Building the Kantorovich potential of three dipoles on 7 sites of a kagome lattice

A finite lattice model has three dipoles, at most one per site. Along two unit vectors at 60°, the sites are A (0,0), B (2,0), C (0,1), D (1,1), E (2,1), F (3,1), G (2,2):

  A   B
   C D E F
        G

The dipolar pair energy 400/r³ is rounded to w = 400, 77, 50, 22, 15, 10, 9 at squared distances r² = 1, 3, 4, 7, 9, 12, 13. The mean occupations are ρ = A 0.75, B 0.25, C 0.3, D 0.25, E 0.15, F 0.7, G 0.6. A plan is a mixture of configurations (lists of occupied sites) with these means, and V is the least mean repulsion of any plan. No quantum state with these occupations has less.

The pair energies are
   B   C   D   E   F   G
A 50 400  77  22   9  10
B     77 400 400  77  50
C        400  50  15  22
D            400  50  77
E                400 400
F                    400

Given any potential u on the sites, call a configuration's repulsion minus its sum of u its net energy. If c is the lowest of the 35 net energies, averaging gives V ≥ c + Σ u_i ρ_i. Start from the Hartree potential Σ_{j≠i} w_ij ρ_j, rounded: u = A 167, B 305, C 450, D 419, E 752, F 343, G 386. The lowest is CEG, with c = 472 − 450 − 752 − 386 = −1116, so V ≥ −1116 + 1025.75 = −90.25.

If every lowest configuration has at most k dipoles in a set S, but ρ(S) > k, raising u on S by δ gains δ(ρ(S) − k), until a fuller configuration ties. Each step scans many sets for an S with a large gain. It lists the configurations that are lowest, then one that ties with them soonest and its present net energy.
1. S = AFG has ρ = 2.05 but gets 1 from CEG. AEG has 2 there, at 432 − 167 − 752 − 386 = −873, so δ = 243. Now u = (410, 305, 450, 419, 752, 586, 629), c = −1359, V ≥ 164.9.
2. S = ABCFG has ρ = 2.6 but gets 2 from AEG, CEG. BCG has 3 there, at 149 − 305 − 450 − 629 = −1235, so δ = 124. Now u = (534, 429, 574, 419, 752, 710, 753), c = −1607, V ≥ 239.3.
3. S = ADF has ρ = 1.7 but gets at most 1 from AEG, BCG, CEG. AFG has 2 there, at 419 − 534 − 710 − 753 = −1578, so δ = 29. Now u = (563, 429, 574, 448, 752, 739, 753), c = −1636, V ≥ 259.6.
4. S = AC has ρ = 1.05 but gets 1 from AEG, AFG. ACG has 2 there, at 432 − 563 − 574 − 753 = −1458, so δ = 178. Now u = (741, 429, 752, 448, 752, 739, 753), c = −1814, V ≥ 268.5.
5. S = D has ρ = 0.25 but gets none from ACG, AEG, AFG. ADF has 1 there, at 136 − 741 − 448 − 739 = −1792, so δ = 22. Now u = (741, 429, 752, 470, 752, 739, 753), c = −1814, V ≥ 274.
6. S = BCEF has ρ = 1.4 but gets 1 from ACG, ADF, AEG, AFG. ACF has 2 there, at 424 − 741 − 752 − 739 = −1808, so δ = 6. Now u = (741, 435, 758, 470, 758, 745, 753), c = −1820, V ≥ 276.4.
7. S = BEF has ρ = 1.1 but gets at most 1 from ACF, ACG, ADF, AEG, AFG. AEF has 2 there, at 431 − 741 − 758 − 745 = −1813, so δ = 7. Now u = (741, 442, 758, 470, 765, 752, 753), c = −1827, V ≥ 277.1.
8. S = BCDG has ρ = 1.4 but gets at most 1 from ACF, ADF, AEF, AEG, AFG. ABG has 2 there, at 110 − 741 − 442 − 753 = −1826, so δ = 1. Now u = (741, 443, 759, 471, 765, 752, 754), c = −1828, V ≥ 277.5.
9. S = BEF has ρ = 1.1 but gets 1 from ABG, ACF, ADF, AEG, AFG, CFG. AEF has 2 there, at 431 − 741 − 765 − 752 = −1827, so δ = 1. Now u = (741, 444, 759, 471, 766, 753, 754), c = −1829, V ≥ 277.6.

The lowest configurations can now be mixed into ρ, and such a plan attains the bound:
probability | configuration | repulsion | sum of u
0.25 | ABG | 50 + 10 + 50 = 110 | 1939
0.25 | ADF | 77 + 9 + 50 = 136 | 1965
0.25 | CFG | 15 + 22 + 400 = 437 | 2266
0.1 | AEF | 22 + 9 + 400 = 431 | 2260
0.05 | ACF | 400 + 9 + 15 = 424 | 2253
0.05 | AEG | 22 + 10 + 400 = 432 | 2261
0.05 | AFG | 9 + 10 + 400 = 419 | 2248
Hence V = 0.25·110 + 0.25·136 + 0.25·437 + 0.1·431 + 0.05·424 + 0.05·432 + 0.05·419 = 277.6, which is 235.32 below the mean field, Σ_{i<j} w_ij ρ_i ρ_j ≈ 512.92. Relative to that 235.32, the gap was 156% initially, 16% after step 2, 1.5% after step 5, 0.21% after step 7 and 0.042% after step 8.

An error in the potential leaves the bound valid, at this price:
change | a lowest configuration | change in c | change in Σ u_i ρ_i | loss
u_A + 5 | ABG | −5 | 3.75 | 1.25
u_A − 5 | CFG | 0 | −3.75 | 3.75
u_F + 5 | ACF | −5 | 3.5 | 1.5
u_F − 5 | ABG | 0 | −3.5 | 3.5
u_G + 5 | ABG | −5 | 3 | 2
u_G − 5 | ACF | 0 | −3 | 3
u_C + 5 | ACF | −5 | 1.5 | 3.5
u_C − 5 | ABG | 0 | −1.5 | 1.5